Entropy of the hard-core lattice gas on the square lattice with third neighbours

The infinite square lattice with third neighbours has a site at each integer (x,y). Bonds join sites that differ by (1,0), (0,1), (2,0) or (0,2). Each site holds n = 0 or 1 particles. The Boltzmann weight has a factor (1 − nᵢnⱼ) for each bond. Z sums these weights on a box of N sites with free boundaries. Bound p = lim (ln Z)/N, the entropy per site.

Bounds are rounded outwards (lower ones down, upper ones up). Gaps and percentages come from the printed numbers, unless stated otherwise.

Label sublattices by x + y mod 3, and give the states 0, 1 independent probabilities (1, 0) on sublattice 0 and sublattice 1; (1/2, 1/2) on sublattice 2, which breaks no exclusion. No state has an entropy above p, so p ≥ 0.2310.

Order the sites by y, then x, and write the weight as a product of one factor W per site, which depends on that site and on a few earlier ones, its shield. Summing over the last site turns its W into a number R(shield), and so on backwards, so each site multiplies Z by between min R and max R. Moving a positive factor from some sites in one W to their translates in another leaves p unchanged, and can make R more even. Site 0 is the origin, and its shield is the first k of 1, 2, … = (−1,0), (−2,0), (0,−1), (0,−2), (1,−1), (2,−1), (2,−2), (1,−2), (3,−1), (3,−2), (4,−1), (−1,−1), (−2,−1), (4,−2). States that break an exclusion within the shield cannot occur, and are left out.

With nothing moved, only the sites that interact with site 0 matter.
With the exclusion already obeyed on 1–2 and 3–4, W = (1 − n₀n₁)(1 − n₀n₂)(1 − n₀n₃)(1 − n₀n₄), so R(0000) = 2, and otherwise R = 1.
Hence 1 ≤ e^p ≤ 2, and 0.000 ≤ p ≤ 0.694.

At k = 4, move factors from 1 to 0; 2 to 0; 3 to 0 and 4 to 0.
With the exclusion already obeyed on 1–2 and 3–4, W = (1 − n₀n₁)(1 − n₀n₂)(1 − n₀n₃)(1 − n₀n₄) · (14/17)^(4n₀ − n₁ − n₂ − n₃ − n₄), so R(0000) = 1 + 0.460 = 1.460, R(0101) = R(0110) = R(1001) = R(1010) = 1.474, and otherwise R = 1.214.
Hence, rounding outwards, 1.214 ≤ e^p ≤ 1.475, and 0.193 ≤ p ≤ 0.389.

Next, arbitrary moved factors are optimized for each side separately, the lower one by a local search. The upper bound is then the Markov entropy decomposition, which replaces the entropy per site by that of a site given its shield. Gaps are relative to Δ ≈ 0.310, the midpoint of the best bounds.
k | shield states | p ≥ | p ≤ | gap/Δ | time
4 | 9 | 0.281 | 0.383 | 33% | 0.09 s
5 | 15 | 0.281 | 0.383 | 33% | 0.09 s
6 | 21 | 0.281 | 0.353 | 23% | 0.09 s
7 | 30 | 0.281 | 0.352 | 23% | 0.1 s
8 | 39 | 0.281 | 0.319 | 12% | 0.1 s
10 | 81 | 0.297 | 0.318 | 6.8% | 0.2 s
12 | 168 | 0.298 | 0.317 | 6.1% | 0.2 s
14 | 315 | 0.3051 | 0.3140 | 2.9% | 0.4 s

Adding (1,−2) at k = 8 divides the gap by 1.9, while adding (1,−1) at k = 5 doesn't change it to the digits shown. The Bethe approximation, 0.3170, lies 0.97% of Δ above the best upper bound. At k = 14, the upper bound is 0.694 with nothing moved, 0.3823 with one-site factors, 0.3196 with pairs and 0.3140 with triples, as with all factors. Leaving one site that doesn't interact with site 0 out of the k = 14 shield raises the unrounded upper bound by these shares of Δ: (1,−1) 3.9%, (2,−1) 3.4%, (2,−2) 7.2%, (1,−2) 7.2%, (3,−1) 0.20%, (3,−2) 0.38%, (4,−1) 0.16%, (−1,−1) 0.16%, (−2,−1) 0.41%, (4,−2) 0.21%.

The local distribution that attains the k = 14 upper bound has, uncertified, ⟨nᵢ⟩ = 0.158, against 0.167 in the product state. With an added weight w^(nᵢ) for each site, w = 4/5 gives p ≤ 0.2800 and w = 5/4 gives p ≤ 0.3504. As p is convex in ln w, with slope ⟨nᵢ⟩, chords to p ≥ 0.3051 prove 0.112 ≤ ⟨nᵢ⟩ ≤ 0.204, averaged over sites.